A massless particle in a linear potential with an exponential centre: local-energy bounds for a nonlocal operator

In the continuum in three dimensions (ħ = c = 1), H = |p| + V(r), where |p| = √(−∇²) and V = r + e^(−3r). Bound the lowest level E for ℓ = 0, ℓ = 1 and ℓ = 3. Gaps are relative to the kinetic energy.

Bounds are rounded outwards (lower ones down, upper ones up). Gaps come from the printed numbers.

Dividing out r^ℓ turns each sector into the radial problem in D = 3 + 2ℓ dimensions. The kernel of |p| is negative off the diagonal, so Barta's inequality survives: E ≥ inf L, with L = V + (|p|ψ)/ψ, for any positive ψ. Take ψ = z^h Q(z), with z = a²/(a² + r²), h = (D + 1)/2 and a polynomial Q. Since z^h is the Poisson kernel, |p| acts on it by a derivative in a, and further derivatives give |p|z^(h+j) = z^h Tⱼ(z)/a, with T₀ = 2hz − 1 and Tⱼ₊₁ = Tⱼ + [Tⱼ/2 − (1 − z)(hTⱼ + zTⱼ′)]/(h + j). For each number of terms, a is chosen anew and linear programs choose Q, which is rounded to integers, and interval arithmetic proves each infimum. The tables show L at a few radii, the Ritz upper bound from the same functions, and the gap between the two bounds.

For ℓ = 0, D = 3, and the recursion starts with T₀ = −1 + 4z, T₁ = −1/4 − 2z + 6z², T₂ = −1/8 − z/2 − 3z² + 8z³ and T₃ = −5/64 − z/4 − 3z²/4 − 4z³ + 10z⁴.
- a = 1.5 and Q = 1 give L = V + (−2 + 8z)/3 ≥ 2.17, tightest at r ≈ 1.4. This ψ has ⟨|p|⟩ = 1 and ⟨V⟩ ≈ 1.3532.
- a = 2 and Q = 1 + 3z give L = V + (−7 − 8z + 72z²)/(8Q) ≥ 2.242, tightest at r ≈ 1.2.
- a = 2.5 and Q = 1 + 8z + 167z² give L = V + (−191 − 764z − 3624z² + 10688z³)/(20Q) ≥ 2.301, tightest at r ≈ 0.91.
- a = 2.5 and Q = 1 − 6z + 86z² − 11z³ give L = V + (−601 − 1552z − 18288z² + 46848z³ − 7040z⁴)/(160Q) ≥ 2.3044, tightest at r ≈ 0.80.
- a = 2 and Q = 10 − 111z + 1502z² − 2691z³ + 2152z⁴ − 678z⁵ give L ≥ 2.3099, tightest at r ≈ 0.63 and 1.4.
terms | L(0.2) | L(0.6) | L(1.2) | L(3) | L(6) | lower | upper | gap | lower bound's time
1 | 2.70 | 2.40 | 2.19 | 2.87 | 5.49 | 2.17 | 2.354 | 18% | 8 ms
2 | 2.501 | 2.306 | 2.243 | 2.828 | 5.319 | 2.242 | 2.3181 | 7.2% | 0.2 s
3 | 2.462 | 2.311 | 2.302 | 2.417 | 3.013 | 2.301 | 2.3139 | 1.2% | 0.3 s
4 | 2.457 | 2.3107 | 2.3087 | 2.3447 | 2.546 | 2.3044 | 2.31366 | 0.88% | 0.3 s
6 | 2.4098 | 2.3102 | 2.3106 | 2.3118 | 2.593 | 2.3099 | 2.31358 | 0.35% | 0.5 s
With up to eight terms Ritz reaches 2.31357, which leaves a gap of 0.35% of the kinetic energy, itself about 1.05.

For ℓ = 1, D = 5, and the recursion starts with T₀ = −1 + 6z, T₁ = −1/6 − 2z + 8z², T₂ = −1/16 − 3z/8 − 3z² + 10z³ and T₃ = −1/32 − 3z/20 − 3z²/5 − 4z³ + 12z⁴.
- a = 2 and Q = 1 give L = V + (−1 + 6z)/2 ≥ 2.928, tightest at r ≈ 1.4. This ψ has ⟨|p|⟩ = 5/4 and ⟨V⟩ ≈ 1.83372.
- a = 2 and Q = 1 + 16z − 10z² give L = V + (−73 − 534z + 3792z² − 2400z³)/(48Q) ≥ 2.985, tightest at r ≈ 0.51 and 1.8.
- a = 2.5 and Q = 1 + 20z + 690z² − 302z³ give L = V + (−9125 − 59388z − 414912z² + 1945920z³ − 869760z⁴)/(600Q) ≥ 3.006, tightest at r ≈ 0.70 and 1.9.
- a = 3 and Q = 1 + 950z − 6830z² + 24014z³ − 22580z⁴ + 9649z⁵ give L ≥ 3.0163, tightest at r ≈ 0.97 and 1.9.
- With two terms the search removed under 15% of the error, so no bound is listed.
terms | L(0.3) | L(0.8) | L(2) | L(4) | L(8) | lower | upper | gap | lower bound's time
1 | 3.141 | 2.977 | 3.002 | 4.100 | 7.676 | 2.928 | 3.0838 | 11% | 5 ms
3 | 3.020 | 3.005 | 2.990 | 3.741 | 6.997 | 2.985 | 3.0185 | 2.3% | 0.2 s
4 | 3.078 | 3.008 | 3.007 | 3.361 | 4.600 | 3.006 | 3.0180 | 0.83% | 0.3 s
6 | 3.1122 | 3.0177 | 3.0165 | 3.0347 | 6.103 | 3.0163 | 3.01793 | 0.11% | 0.4 s
With up to eight terms Ritz reaches 3.01793, which leaves a gap of 0.11% of the kinetic energy, itself about 1.45.

For ℓ = 3, D = 9, and the recursion starts with T₀ = −1 + 10z, T₁ = −1/10 − 2z + 12z², T₂ = −1/40 − z/4 − 3z² + 14z³ and T₃ = −1/112 − z/14 − 3z²/7 − 4z³ + 16z⁴.
- a = 2.5 and Q = 1 give L = V + (−2 + 20z)/5 ≥ 4.038, tightest at r ≈ 1.8. This ψ has ⟨|p|⟩ = 9/5 and ⟨V⟩ ≈ 2.36993.
- a = 3 and Q = 1 + 450z + 4852z² give L = V + (−1673 − 21030z − 91560z² + 679280z³)/(30Q) ≥ 4.087, tightest at r ≈ 2.2.
- a = 3 and Q = 1 − 13z + 83z² − 25z³ give L = V + (−869 + 9540z − 220800z² + 706720z³ − 224000z⁴)/(1680Q) ≥ 4.098, tightest at r ≈ 0.66 and 2.3.
- a = 3 and Q = 215 − 1909z + 5905z² − 4529z³ + 600z⁴ + 636z⁵ give L ≥ 4.115007, tightest at r ≈ 1.4, 2.4 and 3.7.
- With two terms the search removed under 15% of the error, so no bound is listed.
terms | L(0.4) | L(1.2) | L(2.5) | L(5) | L(12) | lower | upper | gap | lower bound's time
1 | 4.201 | 4.078 | 4.101 | 5.400 | 11.766 | 4.038 | 4.1700 | 6.5% | 8 ms
3 | 4.170 | 4.126 | 4.096 | 4.923 | 9.674 | 4.087 | 4.1161 | 1.4% | 0.3 s
4 | 4.127 | 4.120 | 4.100 | 4.631 | 10.929 | 4.098 | 4.1156 | 0.86% | 0.5 s
6 | 4.1826 | 4.115257 | 4.115029 | 4.343 | 12.088 | 4.115007 | 4.115465 | 0.022% | 0.6 s
With up to eight terms Ritz reaches 4.115462, which leaves a gap of 0.022% of the kinetic energy, itself about 2.04.

The step from ℓ = 0 to ℓ = 1 is between 0.7027 and 0.7081.